A Landau-level droplet of eight spin-polarized fermions at L = 47 with second-level Coulomb repulsion: bounds from smaller clusters

Eight spin-polarized fermions in the plane are restricted to one Landau level, with orbitals of angular momentum 0, 1, 2, … and total angular momentum L = 47, which leaves 352 states. A pair of relative angular momentum m (odd) has the energy V_m = [(2m − 1)!!/(2m)!!] (8m − 3)(8m − 11)/[16(2m − 1)(2m − 3)], which is 1/r in the n = 1 level, scaled. Bound the least interaction energy E.

Bounds are rounded outwards (lower ones down, upper ones up), the certificate's constant down, and the first term of each S(x) up. Gaps come from the printed numbers.

The energy is Σ V_m n_m, where n_m ≥ 0 is the mean number of pairs with that m, so conditions on the n_m bound it from below. The m of the 28 pairs sum to 8/2 times the part of L that isn't in the centre of mass, so Σ m n_m ≤ 8·47/2 = 188, a mean m ≤ 47/7. The optimum, on the convex hull of V_m, is n₅ = 4 and n₇ = 24, with V₅ = 1073/4096 and V₇ ≈ 0.2184, so E ≥ 4·(1073/4096) + 24·0.2184 → 6.28.

The guiding-centre structure factor at wave number √x is a mean square. Averaged over directions, that says S(x) = 4 exp(x/2) + Σ n_m L_m(x) ≥ 0, with Laguerre's L_m. With the first term rounded up, that optimum has S(0.5) ≈ 5.14 + 4·(−0.446) + 24·(−0.518) ≈ −9.1. Imposing it at 19 points up to x = 5 gives 7.51, at n₁ ≈ 6.21, n₅ ≈ 9.16, n₉ ≈ 1.46 and n₁₁ ≈ 11.17 (rounded afterwards). The rounded certificate is V_m ≥ 0.4189 − 0.0184 m + 0.141 L_m(0.5) + 0.000685 L_m(5) for m = 1, 3, …, 47, so E ≥ 28·0.4189 − 0.0184·188 − 0.141·5.14 − 0.000685·48.73 ≥ 7.51.

Clusters give another bound. Let e_k(M) be the least energy of k particles with angular momentum M. Any k of the eight have the same energy per pair as the whole, and a mean internal M ≤ 47(k − 1)/7, so the lower convex hull of e_k over all M ≤ 47 bounds that energy. Only M near the mean are listed, but the hull also takes in the others, bounded by diagonalization or by the hull for k − 1.
k = 3, mean M ≤ 94/7: for M = 9 to 18, e₃ ≥ 0.8801, 0.8801, 0.8495, 0.7437, 0.7437, 0.7316, 0.6518, 0.6518, 0.6419, 0.5885. The hull rests on M = 12 and 15, so E ≥ (28/3)·[(11/21)·0.7437 + (10/21)·0.6518] ≥ 6.53.
k = 4, mean M ≤ 141/7: for M = 16 to 25, e₄ ≥ 1.7238, 1.6782, 1.5858, 1.5858, 1.5417, 1.5102, 1.4134, 1.4134, 1.388, 1.3693. The hull rests on M = 18 and 22, so E ≥ (28/6)·[(13/28)·1.5858 + (15/28)·1.4134] ≥ 6.96.
k = 5, mean M ≤ 188/7: for M = 22 to 31, e₅ ≥ 2.9096, 2.8179, 2.7761, 2.697, 2.6742, 2.6184, 2.5606, 2.5345, 2.4551, 2.4479. The hull rests on M = 25 and 30, so E ≥ (28/10)·[(22/35)·2.697 + (13/35)·2.4551] ≥ 7.30.
k = 6, mean M ≤ 235/7: for M = 29 to 38, e₆ ≥ 4.3222, 4.2491, 4.1585, 4.1219, 4.0406, 4.0306, 3.9351, 3.8855, 3.8274, 3.8051. The hull rests on M = 33 and 37, so E ≥ (28/15)·[(6/7)·4.0406 + (1/7)·3.8274] ≥ 7.48.
k = 7, mean M ≤ 282/7: for M = 36 to 45, e₇ ≥ 6.0546, 5.9848, 5.8894, 5.8003, 5.7237, 5.6915, 5.5991, 5.561, 5.5054, 5.4239. The hull rests on M = 40 and 42, so E ≥ (28/21)·[(6/7)·5.7237 + (1/7)·5.5991] ≥ 7.60.

From above, the best single configuration, in the orbitals 2, 3, 4, 5, 6, 8, 9, 10, has n₁, n₃, …, n₁₅ ≈ 6.28, 3.86, 4.05, 3.70, 3.45, 2.73, 1.84, 1.13 and, from all its unrounded n_m, E ≤ 7.91. Diagonalization gives 5.28, 4.48, 4.29, 4.16, 3.19, 2.36, 1.74, 1.21 and E ≤ 7.75.
bound | largest matrix | E ≥ | gap/7.75 | time
pairs | 1 | 6.28 | 19% | –
pairs and S(x) | 1 | 7.51 | 3.1% | 20 ms
k = 3 | 27 | 6.53 | 16% | 20 ms
k = 4 | 150 | 6.96 | 10% | 40 ms
k = 5 | 1115 | 7.30 | 5.8% | 1 s
k = 6 | 1540 | 7.48 | 3.5% | 3 s
k = 7 | 1009 | 7.60 | 1.9% | 1 s

For L = 44 to 49, the best of these methods, rerun at each L (reaching k = 7, 7, 7, 7, 5 and 5, with clusters capped at 1,600 states), put E in [7.83, 7.92], [7.75, 7.92], [7.68, 7.82], [7.60, 7.75], [7.44, 7.66], [7.37, 7.57].